Lower bounds from smaller clusters, for charges (+2, −1, +1, −1) of masses (5, 1.5, 1, 1)

Four point charges move in continuous three-dimensional space, with H = Σ pᵢ²/2mᵢ + Σᵢ<ⱼ qᵢqⱼ/rᵢⱼ and ħ = 1. Particles 1 to 4 have charges +2, −1, +1, −1 and masses 5, 1.5, 1, 1. E is the bottom of the spectrum, at zero total momentum. Labels such as 12 name groups of particles. Bound E by splitting H.

Bounds are rounded outwards (lower ones down, upper ones up). Gaps, and percentages of them, come from the printed numbers.

If H is split into pieces, E is at least the sum of their ground energies. An attraction −g/r with kinetic energy νk²/2, where the momentum k is conjugate to the separation, has the ground energy −g²/(2ν). An isolated pair has ν = 1/mᵢ + 1/mⱼ:
attracting pairs | g | ν | energy alone
12 | 2 | 13/15 | −30/13
14 | 2 | 1.2 | −5/3
23 | 1 | 5/3 | −0.3
34 | 1 | 2 | −0.25

Drop the repulsions (13, 24) and divide each particle's kinetic energy equally among its attractions. Rounded down, the pairs get ν₁₂ = 13/30; ν₁₄ = 0.6; ν₂₃ = 5/6; ν₃₄ = 1, so E ≥ −½[4/(13/30) + 4/0.6 + 1/(5/6) + 1/1] ≥ −9.0488. Better, particle 1 gives all to 12; 2 gives all to 12; 3 gives 0.5 to 23 and 0.5 to 34; 4 gives all to 14. Then ν₁₂ = 13/15; ν₁₄ = 1; ν₂₃ = ν₃₄ = 0.5, and E ≥ −½[4/(13/15) + 4/1 + 2 × 1/0.5] ≥ −6.3077.

At zero total momentum p₁ can be eliminated, and any combination Σcₙpₙ with cⱼ − cᵢ = 1 (and c₁ = 0) is conjugate to the separation of i and j. A semidefinite program picks
k₁₂ = p₂ + 0.32p₃ + 0.15p₄, ν₁₂ = 0.831
k₁₄ = 0.09p₂ + 0.26p₃ + p₄, ν₁₄ = 1.1
k₂₃ = −0.17p₂ + 0.83p₃ + 0.08p₄, ν₂₃ = 0.838
k₃₄ = −0.04p₂ − 0.72p₃ + 0.28p₄, ν₃₄ = 0.886
To three decimals, Σνk² is 0.866p₂² + 1.196p₃² + 1.194p₄² + 0.398p₂·p₃ + 0.405p₂·p₄ + 0.406p₃·p₄, and twice the kinetic energy is 0.867p₂² + 1.2p₃² + 1.2p₄² + 0.4p₂·p₃ + 0.4p₂·p₄ + 0.4p₃·p₄. Unrounded, the latter minus the former is positive semidefinite. So E ≥ −½[4/0.831 + 4/1.1 + 1/0.838 + 1/0.886] ≥ −5.3860.

A triple can also keep part of a repulsion. Each takes a positive part of the kinetic form, which fixes its three ν (rounded here, with their shares of the isolated values; the rest of each is spent in triples that lack that pair). Its energy is at least inf (hφ)/φ for its Hamiltonian h and any φ > 0 (Barta). Here log φ is a polynomial of 255 terms in compactified distances, and Bernstein expansions verify the infimum. With optimized shares:
124: potential −1.5/r₁₂ − 1.48/r₁₄ + 1/r₂₄, with ν₁₂ = 0.6330 (73%), ν₁₄ = 0.7926 (66%), ν₂₄ = 1.0410 (62%). Its pair 12 alone would have −1.777, and the triple is above −2.08275.
123: potential −0.5/r₁₂ − 1/r₂₃ + 1/r₁₃, with ν₁₂ = 0.2337 (27%), ν₂₃ = 0.9347 (56%), ν₁₃ = 0.2656 (22%). Its pair 12 alone would have −0.5349, and the triple is above −0.53893.
134: potential −0.52/r₁₄ − 1/r₃₄ + 1/r₁₃, with ν₁₄ = 0.4073 (34%), ν₃₄ = 1.5064 (75%), ν₁₃ = 0.4194 (35%). Its pair 14 alone would have −0.3319, and the triple is above −0.33445.
No attraction goes to 234. So E ≥ −2.08275 − 0.53893 − 0.33445 ≥ −2.9562.

From above, 200 correlated Gaussians give E ≤ −2.9199, in ball arithmetic. Relative to that energy:
pieces | E ≥ | gap | seconds
pairs, equal shares | −9.0488 | 210% | –
pairs, tuned shares | −6.3077 | 116% | –
pairs, mixed momenta | −5.3860 | 84% | 0.04
triples | −2.9562 | 1.2% | 80
Thus −2.9562 ≤ E ≤ −2.9199, from the row for triples. Triples close 99% of the gap that pairs leave.

The rest is uncertified. The triples' own trial energies add up to −2.9376, so up to about 51% of their gap comes from bounding them, and the rest from the splitting. With the repulsions dropped, the best triples would give about −5.28. In the Gaussian state the repulsion is 0.0112 (13) and 0.898 (24), or 37% of the pairs' gap of 2.4661. Each triple's mean in that state exceeds its bound. The last column is the loss, relative to |E|, of the best splitting without that triple and its copies.
triple | mean | excess, over all copies | loss without it
124 | −2.06520 | 0.01755 | 37%
123 | −0.53039 | 0.00854 | 15%
134 | −0.32441 | 0.01004 | 13%

The relaxations' optimal ⟨1/r⟩, beside the Gaussian state's:
pairs | coupling | pairs' optimum | triples' optimum | Gaussians
12 | −2 | 2.41 | 2.1 | 2.13
13 | +2 | dropped | 0.030 | 0.00558
14 | −2 | 1.82 | 1.2 | 1.24
23 | −1 | 1.19 | 0.048 | 0.00558
24 | +1 | dropped | 0.85 | 0.898
34 | −1 | 1.13 | 0.061 | 0.00558